14 repelling beads joined by 16 springs into two beads bridged by strands of 4, 4, 4 and 4 springs

Classical beads a to n move in a plane. Each of the springs ab, ah, ak, an, bc, cd, de, ef, ei, el, fg, gh, ij, jk, lm, mn has the energy r²/2, and each of the 91 pairs of beads adds 1/r, r being their distance. Springs can cross. Enclose the lowest energy E₀.

Bounds are rounded outwards (lower ones down, upper ones up), the best c down, and energies in other dimensions up. Unless stated otherwise, gaps come from the printed bounds, and shares of the gap are rounded so that they add up.

For any w > 0, 1/r ≥ m(w) − wr²/2 with m = (3/2)w^(1/3), and equality at w = 1/r³. Giving each pair a weight w leaves Σ m(w) plus a quadratic form in the positions, with the matrix Ω = L − L(w), where L is the springs' graph Laplacian and L(w) that of the weights. So Ω ⪰ 0 proves E₀ ≥ Σ m(w).

Equal weights. The degrees are 4, 2, 2, 2, 4, 2, 2, 2, 2, 2, 2, 2, 2, 2, and det(λ − L) = λ(λ − 2)³(λ² − 4λ + 2)³(λ² − 6λ + 4)(λ² − 8λ + 14). Its lowest nonzero root, 0.5858, must cover the eigenvalue 14w of L(w), so w = 0.04184 (rounded down) and E₀ ≥ 47.38.

Paths. There are 16, 24, 32, 19 pairs at graph distances D = 1, 2, 3, 4. Try w = c/D³. By Cauchy–Schwarz a pair's r² is at most D times the sum of r² along a shortest path, so it loads each spring there by c/D², shared equally among such paths. The loads, divided by c, are
ab ah ak an de ef ei el: 1 + 4/4 + 7/9 + (19/4)/16 = 3.0747
bc cd fg gh ij jk lm mn: 1 + 2/4 + 5/9 + (19/4)/16 = 2.3524
Loads up to 1 keep Ω ⪰ 0, so c ≈ 0.3252. The unrounded c gives m ≈ 1.0316, 0.5158, 0.3439, 0.2579 and E₀ ≥ 44.78. Testing Ω directly allows c = 0.4637, for 50.40.

Free weights. E is convex in the Gram matrix of the beads, so its minimum in 13 dimensions is easy to find, and its unrounded distances give the best w, here rounded down.
pairs | D | r | w | m | r in 2D
ab ah ak an de ef ei el | 1 | 1.592 | 0.247 | 0.94115 | 1.56–2.06
bc cd fg gh ij jk lm mn | 1 | 1.372 | 0.387 | 1.09310 | 1.12–1.30
ac ag aj am ce eg ej em | 2 | 2.686 | 0.0516 | 0.55844 | 2.28–3.30
bd fh ik ln | 2 | 2.368 | 0.0752 | 0.63314 | 1.53
bh bk bn df di dl fi fl hk hn il kn | 2 | 2.565 | 0.0592 | 0.58461 | 1.97–3.61
ad af ai al be eh ek en | 3 | 3.062 | 0.0348 | 0.48972 | 1.52–3.01
bg bj bm cf ch ci ck cl cn dg dj dm fj fm gi gk gl gn hj hm im jl jn km | 3 | 3.371 | 0.0261 | 0.44494 | 2.41–4.86
ae | 4 | 2.889 | 0.0414 | 0.51891 | 1.63
bf bi bl dh dk dn fk fn hi hl in kl | 4 | 3.491 | 0.0235 | 0.42965 | 1.17–4.50
cg cj cm gj gm jm | 4 | 3.697 | 0.0197 | 0.40512 | 3.51–5.43
Ω has the diagonal 2.625, 0.93, 0.907, 0.93, 2.625, 0.93, 0.907, 0.93, 0.93, 0.907, 0.93, 0.93, 0.907, 0.93, and exact elimination finds only the positive pivots 2.63, 0.714, 0.405, 0.192, 0.480, 0.585, 0.287, 0.006, 0.439, 0.215, 0.004, 0.006, 0.004. So E₀ ≥ 52.99. Weights of 14 digits (0.02 s) give 53.00, and with the best of 150 descents in 2D,
53.00 ≤ E₀ ≤ 57.70.

Relative to the upper bound, the gap is 18% with equal weights, 22% with paths, 13% with the best c and 8.1% with free weights. The relaxed optimum spans 4 dimensions (numerically), with Σx² = 15.4, 13.4, 13.4, 13.4 along its principal axes. The trial has Σx² = 31.4, 30.2. Of the gap, from unrounded values, 8.5% is the quadratic form Ω, and the tangents lose 91.5%, led by the rows of bf (21.9%), ad (17.6%) and bg (14.0%). The best energies found in 1D (81.90) and in 3D (53.53) obey the same bound.